Raising a lower bound with batches of operators: 8 electrons in 7 orbitals of maleic anhydride with its C5–O6 bond stretched to 1.40 Å

Maleic anhydride (C₄H₂O₃, SMILES O=C1C=CC(=O)O1, with its heavy atoms numbered from the left), with its C5–O6 bond stretched from 1.19 to 1.40 Å. Bond lengths in Å: C4–C5 1.49. We keep 8 electrons in 7 localized RHF/6-31G orbitals, and freeze the other 42. Filled in the mean field: 1 = s(O6), 2 = σ(C4–C5), 3 = σ(C5–O6), 4 = π(C5–O6). Empty: 5 = π*(C5–O6), 6 = σ*(C5–O6), 7 = σ*(C4–C5).

Let a_p and b_p remove an up and a down electron from orbital p, and E_pq = a_p†a_q + b_p†b_q. Then H = Σ h_pq E_pq + ½ Σ (pq|rs) (E_pq E_rs − δ_qr E_ps) is defined by these rounded integrals, with h_pq = h_qp and (pq|rs) = (qp|rs) = (rs|pq). Any others are set to zero. That can drop small repulsion integrals, apart from their mean field, which we add to h. With that and the rounding, this H is only a model of the active space. Energies are in millihartree.
h11 = −4506, h22 = −3519, h33 = −4700, h44 = −3896, h55 = −3320, h66 = −3672, h77 = −2499, h12 = 26, h13 = −405, h16 = 179, h17 = 15, h23 = −106, h26 = −133, h27 = 395, h36 = 379, h37 = −47, h45 = 378, h67 = 98
(11|11) = 853, (11|22) = 246, (11|33) = 546, (11|44) = 607, (11|55) = 423, (11|66) = 573, (11|77) = 253, (22|22) = 714, (22|33) = 392, (22|44) = 320, (22|55) = 446, (22|66) = 402, (22|77) = 645, (33|33) = 777, (33|44) = 569, (33|55) = 517, (33|66) = 709, (33|77) = 397, (44|44) = 569, (44|55) = 459, (44|66) = 557, (44|77) = 319, (55|55) = 517, (55|66) = 520, (55|77) = 437, (66|66) = 694, (66|77) = 406, (77|77) = 633
(13|13) = 30, (14|14) = 91, (15|15) = 43, (16|16) = 59, (23|23) = 11, (24|24) = 10, (25|25) = 31, (26|26) = 18, (27|27) = 153, (34|34) = 53, (35|35) = 26, (36|36) = 191, (37|37) = 16, (45|45) = 139, (46|46) = 28, (56|56) = 37, (57|57) = 27, (67|67) = 20
(11|16) = 63, (11|17) = −21, (11|26) = 28, (11|27) = −38, (11|36) = −178, (11|37) = 18, (11|45) = −203, (11|67) = −13, (22|16) = −42, (22|17) = 11, (22|26) = −23, (22|27) = −19, (22|36) = 92, (22|37) = −27, (22|45) = 96, (33|12) = −9, (33|13) = 47, (33|16) = −80, (33|23) = 9, (33|26) = 33, (33|27) = −95, (33|36) = −49, (33|37) = 23, (33|45) = −46, (44|13) = 31, (44|16) = −23, (44|17) = −8, (44|26) = 24, (44|27) = −60, (44|36) = −94, (44|37) = 13, (44|45) = −114, (55|16) = −41, (55|23) = 10, (55|26) = 8, (55|27) = −98, (55|36) = 34, (55|45) = 28, (55|67) = 8, (66|13) = 30, (66|16) = −58, (66|26) = 25, (66|27) = −98, (66|36) = −56, (66|37) = 21, (66|45) = −51, (77|16) = −42, (77|17) = 9, (77|26) = −20, (77|36) = 89, (77|37) = −20, (77|45) = 86
(13|16) = −34, (13|36) = −34, (13|45) = −18, (14|15) = −61, (14|34) = 34, (14|35) = −12, (14|46) = −16, (14|56) = 14, (15|34) = −27, (15|56) = −16, (16|27) = 15, (16|36) = −12, (16|45) = −21, (17|45) = 8, (23|26) = 11, (23|27) = −14, (23|36) = 14, (23|37) = −8, (23|45) = 9, (23|67) = −10, (24|25) = 17, (24|35) = 10, (24|56) = 8, (24|57) = −15, (25|34) = 16, (25|35) = 15, (25|46) = 8, (25|47) = −13, (25|56) = 16, (25|57) = −27, (26|36) = −10, (26|45) = −11, (26|67) = −14, (27|36) = −37, (27|37) = −9, (27|45) = −32, (27|67) = −15, (34|46) = −9, (34|56) = 38, (34|57) = −11, (35|46) = 24, (35|56) = 15, (35|57) = −12, (36|45) = 128, (36|67) = 14, (37|45) = −8, (37|67) = 14, (45|67) = 10, (47|57) = 12, (56|57) = −12

E₀ is the lowest energy of this finite-basis H for 8 electrons with total spin 0. ⟨H⟩ is linear in the moments γ_pq = ⟨E_pq⟩ and Γ(pq|rs) = ⟨E_pq E_rs⟩ − δ_qr γ_ps, the spin-free one- and two-electron reduced density matrices (RDMs). As H is real, we can take the state to be real, with γ_pq = γ_qp and Γ(pq|rs) = Γ(rs|pq) = Γ(qp|sr). Minimizing ⟨H⟩ over all values of the moments that meet a chosen set of necessary conditions is a semidefinite program, and gives a lower bound (the variational 2-RDM method, or bootstrap).

Our operators are the excitations E_pq, the triplet excitations M_pq = √6 b_p†a_q, the singlet pairs S_pq = b_q a_p + b_p a_q, the triplet pairs T_pq = √6 a_q a_p, the hole pairs S† and T†, and c_p = √2 a_p and c†. The square roots only clear fractions. Averaging a state over all directions of its spin leaves γ and Γ unchanged, so we always do so, for trial states too. Then γ and Γ determine the averages of our operators' products.

The N-representability conditions that we impose are:
- Sum rules, two for the number of electrons and one for the total spin: Σ γ_pp = 8, Σ_r Γ(pq|rr) = 7γ_pq and Σ_r Γ(pr|rq) = −2γ_pq.
- Box bounds: 0 ≤ γ_pp ≤ 2, 0 ≤ Γ(pp|qq) ≤ 4, and any other γ is within ±1 and Γ within ±2.
- ⟨A†A⟩ ≥ 0 for each single operator A above.
- The square O†O has ⟨O†O⟩ ≥ 0 for every real combination O of the operators in a chosen basis, so that their moment matrix ⟨A†B⟩ is positive semidefinite. It has a block for each type of operator, and the constant 1 counts as type E. Complete blocks give the P (S, T), Q (S†, T†) and G (E, M) conditions.

This H is small enough to diagonalize, so we do that first. To make a trial state, we take the main kets of the exact lowest state, and optimize and round their amplitudes. This trial state, which we don't normalize, gives an upper bound. In its kets, pq creates the singlet pair a_p†b_q† + a_q†b_p†, and pp creates a_p†b_p†.
ψ = 200|11 22 33 44⟩ − 34|11 22 33 55⟩ − 17|11 22 44 66⟩ + 16|11 22 33 45⟩ − 15|11 33 44 77⟩ − 10|11 22 36 45⟩ + 6|11 22 34 56⟩ + 5|11 22 55 66⟩ − 5|22 33 44 66⟩ − 4|11 22 33 66⟩ − 4|11 22 36 44⟩ + 4|11 22 36 55⟩ − 4|11 24 33 57⟩ − 4|13 22 44 66⟩ + 4|16 22 33 45⟩ − 4|22 33 44 55⟩ − 3|11 22 44 55⟩ − 3|11 33 44 55⟩ + 3|11 33 55 77⟩ + 2|11 22 37 45⟩ + 2|11 23 44 55⟩ − 2|11 25 33 46⟩ + 2|11 26 33 45⟩ + 2|11 27 36 44⟩ − 2|13 22 44 55⟩ − 2|16 22 33 55⟩ − |11 23 44 66⟩ − |11 23 44 77⟩ − |11 27 36 55⟩ − |11 27 45 66⟩ − |11 33 45 77⟩ + |11 36 45 77⟩ + |11 44 66 77⟩ + |13 22 55 66⟩ − |14 22 33 56⟩ − |16 27 33 44⟩ − |17 22 33 45⟩
Its energy is U ≈ −20093.138, and its correlation energy, counted from its first ket, is 94. The orbitals hold 1.99, 1.98, 1.96, 1.91, 0.09, 0.04 and 0.01 electrons, each rounded separately. By the gap we mean U minus the lower bound, and by a gain or loss a rise or fall of the lower bound. We also solve with complete blocks beforehand, and use that bound and E₀ to judge our progress and decide when to stop.

We start from the 124 operators that come nearest to annihilating ψ, and add 17 by a quick search that, after each solve, takes the candidate with the highest estimated gain per operator. That gives this basis:
Block E: all but the constant, E11, E33, E41, E43, E51, E53, E61, E62, E63, E65, E71, E73, E74 and E75
Block M: all but M42, M51, M52, M53, M54, M61, M62, M63, M64, M65, M71, M72, M73, M74 and M75
Block S: all but S11, S12, S13, S14, S15, S23, S24, S25, S33, S34, S35 and S44
Block S†: all but S45†, S46†, S47†, S57† and S67†
Block T: all but T12, T13, T14, T15, T23, T24, T25, T34 and T35
Block T†: all but T37†, T46†, T47†, T56†, T57† and T67†
Block c: c5, c6, c7
Block c†: c1†, c2†, c3†
The bound is then −20181.5.

For a large molecule, one solve for each operator is too slow, so here we add batches of up to 6. A candidate is an operator or small group that would give its block a negative eigenvalue at the minimizer, and its square is that of the lowest eigenvector. In each round we shortlist up to 80 candidates, by cheap estimates that use ψ. Choices are made before rounding, and ties or very near ties are broken arbitrarily. Gains, losses and computed bounds follow from the rounded gaps, so a very small gain or loss shows as zero. Moments, matrix entries, weights and other diagnostics are each rounded from unrounded values, so they can disagree in the last digits, or show as zero when small. Numbers are computed in floating point unless they are called proved. Proved bounds are rounded outwards, and the windows between them come from the printed numbers, as do percentages. By the minimizer we mean the optimal moments, taken near their analytic centre if they aren't unique.

If a square averages to −v at the minimizer, forcing it up to zero should raise the bound by about kv²/2, where k is its stiffness. A new operator often gains more than that, since it allows other squares too. One extra solve gives the stiffness of every square: 1/k = gᵀ(∇²Φ)⁻¹g, where g is the gradient of that average with respect to the independent moments, and Φ = −μ Σ log det is the interior-point solver's barrier, summed over the blocks and scalar inequalities, at the central path's point with μ = gap/200.

Candidates can overlap, if they push the minimizer the same way. With C_ij = g_iᵀ(∇²Φ)⁻¹g_j, the overlap of two is C_ij/√(C_ii C_jj), and a batch's joint estimate is the maximum of w·v − wᵀCw/2 over weights w ≥ 0. We fill batches in several ways: by violation per operator, by estimate per operator, by whatever adds most to the joint estimate per operator, and by estimate within each of the two most promising blocks, if that gives a full batch that is new. To offset the factors √6, we divide the violations in blocks M, T and T† by 3 before comparing them. We then solve again for each batch and keep the best. The gains of single candidates and pairs are shown only for comparison, and the pairs are mostly those with the lowest and highest overlaps.

The dual solution is a certificate: it writes ⟨H⟩ as the bound plus nonnegative terms, such as weighted squares. A term's slack is its value in ψ, so the slacks add up to the gap and show where the bound, or ψ, falls short. In a tight certificate, an operator's square can therefore have a large weight only if the operator nearly annihilates ψ. A certificate's split into squares isn't unique, so squares that we quote in different places can come from different splits.

Round 1. The gap is 88.4.
Slack in each block or other part of the certificate, leaving out any that rounds to zero: E 39, M 15, S 4, S† 27, T 1, T† 2.
The off-diagonal moments that lower the minimizer's energy most, relative to ψ, are Γ(36|36) = −0.43 (−0.17 in ψ; coefficient 191 in ⟨H⟩, counting every term with this moment), Γ(36|45) = −0.43 (−0.24 in ψ; coefficient 256 in ⟨H⟩) and Γ(11|45) = 0.33 (0.24 in ψ; coefficient −406 in ⟨H⟩).
The candidates in any of the batches:
add | lowest eigenvector of the enlarged matrix | eigenvalue −v | eigenvector's square in ψ | k | kv²/2 | gain
1 | 0.5 E45 + 0.4 E77 + 0.3 E22 − 0.6 + … | −0.011 | 0.013 | 17000 | 1.0 | 5.7
E33 | 0.5 E33 − 0.5 E45 − 0.4 E77 − 0.4 E22 + … | −0.048 | 0.013 | 1200 | 1.4 | 5.1
E43 | 0.7 E43 + 0.6 E56 − 0.3 E46 − 0.2 E57 + … | −0.14 | 0.020 | 590 | 5.8 | 8.4
E61 | 0.6 E27 + 0.5 E16 − 0.3 E36 + 0.1 E61 + … | −0.032 | 0.054 | 2500 | 1.3 | 5.0
E63 | 0.6 E36 + 0.6 E45 + 0.3 E63 + 0.2 E54 + … | −0.16 | 0.065 | 670 | 8.6 | 42.6
E65 | 0.7 E65 + 0.6 E34 + 0.3 E56 + 0.3 E35 + … | −0.18 | 0.018 | 400 | 6.5 | 11.6
M65 | 0.7 M65 − 0.6 M56 + 0.2 M57 + 0.2 M46 + … | −0.22 | 0.14 | 68 | 1.6 | 2.7
S11, S33, S44 | 0.8 S66 + 0.5 S55 − 0.2 S45 + 0.2 S33 + … | −0.20 | 0.050 | 160 | 3.2 | 4.4
S24 | 0.9 S57 − 0.2 S46 + 0.2 S47 − 0.1 S24 + … | −0.033 | 0.023 | 560 | 0.3 | 1.0
S25 | 0.8 S57 + 0.5 S47 − 0.3 S46 − 0.3 S25 + … | −0.0072 | 0.0082 | 660 | <0.1 | 0.0
S33 | 0.9 S66 + 0.4 S55 + 0.2 S33 − 0.1 S37 + … | −0.13 | 0.093 | 56 | 0.5 | 2.8
S35 | 0.7 S35 + 0.5 S46 + 0.3 S56 − 0.2 S47 + … | −0.064 | 0.047 | 690 | 1.4 | 2.9
S44 | 0.7 S55 + 0.6 S66 − 0.3 S45 + 0.2 S44 + … | −0.10 | 0.028 | 150 | 0.8 | 1.4
S46† | 0.7 S46† + 0.5 S35† − 0.5 S34† + 0.1 S24† + … | −0.089 | 0.035 | 780 | 3.1 | 6.3
T46† | 0.7 T35† + 0.6 T46† − 0.3 T34† − 0.2 T24† + … | −0.17 | 0.050 | 200 | 2.9 | 6.1
Some pairs of them:
one | other | overlap | gain from both
1 | E33 | 0.77 | 7.6
E33 | E61 | −0.13 | 10.8
E43 | E65 | 0.71 | 12.4
E63 | T46† | −0.06 | 47.0
The batches:
filled by | candidates | sum of estimates | joint estimate | gain
most violated | E65; E63; E43; S33; S44; S46† | 25.3 | 16 | 54.6
highest estimates | E63; E65; E43; S46†; T46†; M65 | 28.5 | 16 | 53.9
best joint estimate | E63; E43; E61; E65; E33; S24 | 23.9 | 19 | 61.7
block E only | E63; E65; E43; E33; E61; 1 | 24.6 | 18 | 63.4
block S only | S35; S11, S33, S44; S24; S25 | 4.9 | 4.9 | 9.2
We keep the constant, E33, E43, E61, E63 and E65. The sum E33 + E66 counts the electrons in σ(C5–O6) and σ*(C5–O6) together, and that number fluctuates much less than its parts: its variance is 0.010 in ψ, against 0.051 for E33 alone. The new certificate has E33 in the square of E36 + 0.91 E33 + 0.7 E66 − 3.25 + …, with weight 141, and its cross terms with E33 supply 258 of the coefficient 758 of γ36 in ⟨H⟩.

Round 2. The gap is 24.96.
Slack by part: E 12.4, M 6.5, S 0.7, S† 4.9, T 0.2, T† 0.3.
Terms with most slack, taking at most one from each block: the square of E36 + 0.99 E22 + 0.95 E77 − 3.24 + … with weight 247 has 3.0; the square of S33† + 0.76 S11† + 0.71 S22† + 0.45 S44† + … with weight 73 has 2.0.
Off the diagonal, the energy is lowered most by Γ(11|45) = 0.267 (0.245 in ψ; coefficient −406 in ⟨H⟩), Γ(36|36) = −0.21 (−0.17 in ψ; coefficient 191 in ⟨H⟩), γ36 = −0.068 (−0.058 in ψ; coefficient 758 in ⟨H⟩) and Γ(27|27) = −0.19 (−0.15 in ψ; coefficient 153 in ⟨H⟩).
The candidates in any of the batches:
add | eigenvector | −v | in ψ | k | kv²/2 | gain
E53 | 0.5 E25 + 0.4 E56 − 0.4 E57 + 0.1 E53 + … | −0.015 | 0.012 | 2100 | 0.24 | 1.15
E74 | 0.9 E25 − 0.2 E34 − 0.2 E24 − 0.1 E74 + … | −0.019 | 0.024 | 66 | 0.01 | 0.83
E75 | 0.6 E24 + 0.4 E25 + 0.4 E46 − 0.3 E75 + … | −0.0093 | 0.0062 | 2400 | 0.10 | 0.42
M53 | 0.7 M56 + 0.3 M43 + 0.3 M47 + 0.08 M53 + … | −0.018 | 0.035 | 26 | <0.01 | 0.36
M54, M72 | 0.7 M27 − 0.6 M45 − 0.2 M36 + 0.2 M54 + … | −0.14 | 0.050 | 4.0 | 0.04 | 2.50
M65 | 0.6 M24 − 0.5 M56 − 0.4 M34 − 0.4 M65 + … | −0.028 | 0.032 | 320 | 0.13 | 0.33
S11 | 0.5 S66 + 0.5 S67 − 0.4 S27 + 0.03 S11 + … | −0.0021 | 0.014 | 1300 | <0.01 | 0.01
S13 | 0.6 S77 + 0.5 S67 − 0.4 S27 − 0.03 S13 + … | −0.0012 | 0.010 | 5200 | <0.01 | 0.02
S24 | 0.9 S57 − 0.2 S46 + 0.2 S56 − 0.1 S24 + … | −0.018 | 0.018 | 1500 | 0.24 | 0.43
S25 | 0.8 S46 − 0.5 S57 + 0.3 S25 − 0.08 S56 + … | −0.0061 | 0.017 | 1700 | 0.03 | 0.06
S33 | 0.7 S66 + 0.4 S67 + 0.4 S77 + 0.1 S33 + … | −0.030 | 0.016 | 890 | 0.40 | 0.50
S44 | 0.6 S67 + 0.5 S55 + 0.4 S37 + 0.1 S44 + … | −0.012 | 0.017 | 340 | 0.02 | 0.10
S45† | 0.6 S45† + 0.5 S23† − 0.4 S11† − 0.3 S44† + … | −0.058 | 0.013 | 620 | 1.0 | 2.67
S46† | 0.7 S25† − 0.4 S35† + 0.4 S46† + 0.3 S15† + … | −0.015 | 0.012 | 1300 | 0.15 | 0.45
S57† | 0.8 S24† − 0.4 S14† + 0.4 S34† − 0.1 S57† + … | −0.033 | 0.024 | 2.5 | <0.01 | 0.64
Some pairs of them:
one | other | overlap | gain from both
E74 | S57† | −0.98 | 1.82
M53 | S57† | 0.64 | 1.11
M54, M72 | S33 | 0.00 | 2.92
S11 | S13 | 0.61 | 0.04
The batches:
filled by | candidates | sum of estimates | joint estimate | gain
most violated | S45†; S57†; S33; M54, M72; E74 | 1.45 | 1.6 | 6.47
highest estimates | S45†; S33; E53; S24; S46†; M65 | 2.16 | 2.0 | 5.05
best joint estimate | S45†; S33; S24; E53; M53; E75 | 1.98 | 2.3 | 5.40
block S only | S33; S24; S25; S44; S13; S11 | 0.69 | 0.73 | 1.96
We keep E74, M54, M72, S33, S45† and S57†.

Round 3. The gap is 18.49.
Slack by part: E 8.3, M 4.6, S 0.9, S† 4.0, T 0.3, T† 0.4.
Terms with most slack: the square of E36 + 0.97 E22 + 0.95 E77 − 2.93 + … with weight 256 has 2.7; the square of M33 + 0.65 M66 + 0.58 M44 + 0.46 M11 + … with weight 118 has 1.4; the square of S11† + 0.68 S33† + 0.59 S22† + 0.49 S44† + … with weight 85 has 1.3.
Off the diagonal, the energy is lowered most by Γ(11|45) = 0.276 (0.245 in ψ; coefficient −406 in ⟨H⟩), γ36 = −0.068 (−0.058 in ψ; coefficient 758 in ⟨H⟩), Γ(36|36) = −0.199 (−0.165 in ψ; coefficient 191 in ⟨H⟩) and Γ(44|45) = 0.177 (0.153 in ψ; coefficient −228 in ⟨H⟩).
The candidates in any of the batches:
add | eigenvector | −v | in ψ | k | kv²/2 | gain
E51 | 0.6 E15 − 0.4 E47 + 0.4 E57 + 0.04 E51 + … | −0.0022 | 0.0070 | 6600 | 0.02 | 0.10
E53 | 0.6 E56 − 0.4 E57 + 0.4 E25 + 0.09 E53 + … | −0.011 | 0.010 | 8200 | 0.50 | 0.71
E62 | 0.8 E37 − 0.4 E45 − 0.3 E17 + 0.1 E62 + … | −0.027 | 0.024 | 1000 | 0.36 | 1.39
E71 | 0.6 E26 − 0.6 E45 + 0.3 E36 − 0.05 E71 + … | −0.0045 | 0.011 | 5900 | 0.06 | 0.27
E73 | 0.9 E26 − 0.3 E45 − 0.2 E27 + 0.1 E73 + … | −0.021 | 0.021 | 1400 | 0.31 | 0.89
E75 | 0.7 E24 + 0.4 E34 − 0.3 E75 + 0.3 E46 + … | −0.010 | 0.0092 | 4900 | 0.25 | 0.58
M42 | 0.7 M56 + 0.4 M47 + 0.4 M46 − 0.2 M42 + … | −0.0081 | 0.027 | 1400 | 0.05 | 0.16
M52 | 0.6 M47 + 0.5 M56 + 0.4 M46 + 0.05 M52 + … | −0.0075 | 0.019 | 1500 | 0.04 | 0.13
M53 | 0.7 M56 + 0.4 M43 + 0.3 M24 + 0.06 M53 + … | −0.0092 | 0.030 | 2100 | 0.09 | 0.26
M61 | 0.6 M16 − 0.5 M27 − 0.4 M45 − 0.05 M61 + … | −0.0079 | 0.013 | 1600 | 0.05 | 0.14
M63 | 0.7 M36 + 0.5 M27 + 0.5 M45 − 0.1 M63 + … | −0.081 | 0.028 | 280 | 0.92 | 1.76
M73 | 0.7 M27 − 0.4 M77 + 0.3 M33 + 0.04 M73 + … | −0.0072 | 0.016 | 4500 | 0.12 | 0.38
S25 | 0.8 S46 − 0.5 S57 + 0.3 S25 − 0.2 S47 + … | −0.010 | 0.016 | 2900 | 0.15 | 0.30
S44 | 0.8 S66 + 0.5 S55 + 0.2 S67 + 0.1 S44 + … | −0.026 | 0.018 | 370 | 0.13 | 0.20
S67† | 0.8 S23† − 0.4 S13† − 0.3 S22† + 0.08 S67† + … | −0.012 | 0.018 | 1600 | 0.12 | 0.34
Some pairs of them:
one | other | overlap | gain from both
E53 | S44 | −0.13 | 1.02
E62 | E73 | 0.86 | 1.98
E62 | S67† | 0.77 | 1.48
E71 | S25 | −0.12 | 0.60
The batches:
filled by | candidates | sum of estimates | joint estimate | gain
most violated | E62; M63; S44; E73; S67†; E53 | 2.34 | 1.6 | 5.08
highest estimates | M63; E53; E62; E73; E75; S25 | 2.49 | 1.7 | 4.80
best joint estimate | M63; E53; E75; S44; S25; E71 | 2.01 | 2.0 | 3.76
block E only | E53; E62; E73; E75; E71; E51 | 1.50 | 1.1 | 3.28
block M only | M63; M73; M53; M61; M42; M52 | 1.27 | 1.1 | 2.67
We keep E53, E62, E73, M63, S44 and S67†.

Round 4. The gap is 13.41.
Slack by part: E 7.7, M 2.4, S 0.6, S† 2.3, T 0.1, T† 0.3.
Terms with most slack: the square of E36 + 0.89 E22 + 0.86 E77 − 2.18 + … with weight 285 has 2.2; the square of M66 + 0.88 M33 + 0.69 M55 + 0.58 M11 + … with weight 72 has 0.9; the square of S11† + 0.51 S22† − 0.25 S27† + 0.22 S23† + … with weight 121 has 0.9.
The candidates in any of the batches:
add | eigenvector | −v | in ψ | k | kv²/2 | gain
E41 | 0.6 E56 + 0.4 E43 + 0.3 E14 − 0.2 E41 + … | −0.0029 | 0.0033 | 18000 | 0.08 | 0.18
E71 | 0.8 E45 − 0.4 E36 − 0.2 E26 + 0.04 E71 + … | −0.0031 | 0.0073 | 20000 | 0.10 | 0.30
E75 | 0.8 E24 + 0.3 E35 − 0.3 E75 + 0.2 E46 + … | −0.0080 | 0.0084 | 6900 | 0.22 | 0.37
M61 | 0.6 M16 − 0.5 M36 − 0.3 M45 − 0.04 M61 + … | −0.0063 | 0.0052 | 3800 | 0.08 | 0.15
S11 | 0.8 S66 + 0.5 S55 + 0.1 S44 + 0.04 S11 + … | −0.0076 | 0.011 | 3700 | 0.11 | 0.23
S11, S13 | 0.8 S66 + 0.5 S55 − 0.1 S77 + 0.1 S44 + … | −0.012 | 0.0076 | 2900 | 0.21 | 0.36
S12 | 0.8 S66 + 0.5 S55 − 0.3 S27 − 0.018 S12 + … | −0.00064 | 0.012 | 6100 | <0.01 | 0.02
S13 | 0.8 S66 + 0.5 S55 − 0.2 S77 − 0.05 S13 + … | −0.0048 | 0.010 | 3300 | 0.04 | 0.11
S23 | 0.9 S77 − 0.4 S55 + 0.1 S67 − 0.05 S23 + … | −0.0043 | 0.0071 | 2500 | 0.02 | 0.07
S24 | 0.9 S57 − 0.4 S46 + 0.2 S56 − 0.05 S24 + … | −0.0021 | 0.0046 | 2800 | 0.01 | 0.01
S25 | 0.7 S57 − 0.5 S46 − 0.3 S25 + 0.2 S47 + … | −0.0058 | 0.010 | 2400 | 0.04 | 0.03
S46† | 0.7 S24† + 0.5 S25† − 0.3 S34† + 0.3 S46† + … | −0.0042 | 0.0056 | 3100 | 0.03 | 0.06
Some pairs of them:
one | other | overlap | gain from both
S11 | S13 | 0.82 | 0.36
S11, S13 | S23 | 0.15 | 0.43
S23 | S24 | −0.14 | 0.09
S24 | S25 | 0.82 | 0.04
The batches:
filled by | candidates | sum of estimates | joint estimate | gain
most violated | E75; S11; S25; S13; S23; S46† | 0.46 | 0.36 | 0.84
highest estimates | E75; S11, S13; E71; M61; E41 | 0.69 | 0.66 | 1.39
best joint estimate | E75; E71; S11, S13; E41; M61 | 0.69 | 0.66 | 1.39
block S only | S11, S13; S25; S23; S24; S12 | 0.28 | 0.28 | 0.51
We keep E41, E71, E75, M61, S11 and S13.

With 24 operators added, the bound is −20105.16 and the gap is 12.02. We stop here, because little is left to gain in this way.

To judge what completing one block would gain, we can add up kv²/2 over the negative eigenvectors that it would have at the last minimizer:
block | lowest eigenvalue | Σ kv²/2 | gain
E | −0.0029 | 0.04 | 0.17
M | −0.013 | 0.16 | 0.44
S | −0.0047 | 0.04 | 0.11
S† | −0.0044 | 0.05 | 0.12
T | −0.000013 | <0.01 | 0.00
T† | −0.0037 | 0.03 | 0.15
Completing every block, which gives all of P, Q and G, would leave a gap of 11.27. Adding the T1 and T2 conditions as well, ⟨O†O + OO†⟩ ≥ 0 for every cubic O, would leave 2.240.

Call an orbital full if it holds over 1.5 electrons in ψ, empty if under 0.5, and otherwise half-full. This is what the bound loses when a whole class of operators is taken out of the basis, leaving aside the constant and any linear operators:
block | takes electrons from | puts them into | operators | loss
E | full | full | 15 | 51.2
E | empty | full | 12 | 772
E | full | empty | 11 | 557
E | empty | empty | 9 | 30.0
M | full | full | 15 | 1.41
M | empty | full | 12 | 5.32
M | full | empty | 4 | 4.27
M | empty | empty | 7 | 1.10
S | full, full | – | 5 | 2.04
S | empty, full | – | 9 | 0.23
S | empty, empty | – | 6 | 2.17
S† | – | full, full | 10 | 16.25
S† | – | empty, full | 10 | 2.58
S† | – | empty, empty | 6 | 12.09
T | empty, full | – | 9 | 0.07
T | empty, empty | – | 3 | 0.00
T† | – | full, full | 6 | 0.19
T† | – | empty, full | 9 | 0.78

The sum-of-squares certificate for the conditions that we chose, rounded to rational numbers and verified in exact arithmetic, proves E₀ ≥ −20105.16. These are some of its main squares:
weight | operator | slack
455 | E36 + 0.41 E22 + 0.4 E77 − 1.4 + … | 1.5
370 | E27 − 0.12 E66 − 0.11 E33 + 0.14 + … | 0.6
260 | E22 + 0.96 E77 + 0.35 E45 − 1.87 + … | 1.2
96 | M27 + 0.2 M55 − 0.16 M37 + 0.14 M44 + … | 0.4
83 | E45 + 0.27 E66 + 0.24 E23 − 0.45 + … | 0.7
57 | M36 + 0.4 M45 + 0.26 M13 + 0.25 M33 + … | 0.2
The sum E22 + E77 counts the electrons in σ(C4–C5) and σ*(C4–C5) together, and that number fluctuates much less than its parts: its variance is 0.0027 in ψ, against 0.026 for E22 alone.
The sum E33 + E66 counts the electrons in σ(C5–O6) and σ*(C5–O6) together, and that number fluctuates much less than its parts: its variance is 0.010 in ψ, against 0.058 for E66 alone.
The sum E22 + E77 counts the electrons in σ(C4–C5) and σ*(C4–C5) together, and that number fluctuates much less than its parts: its variance is 0.0027 in ψ, against 0.025 for E77 alone.

With the trial state, we have proved −20105.16 ≤ E₀ ≤ −20093.13, a window of 12.03, or 13% of ψ's correlation energy. Our earlier diagonalization gave E₀ ≈ −20094.89, so the lower bound is off by 10.27 and the upper by 1.76.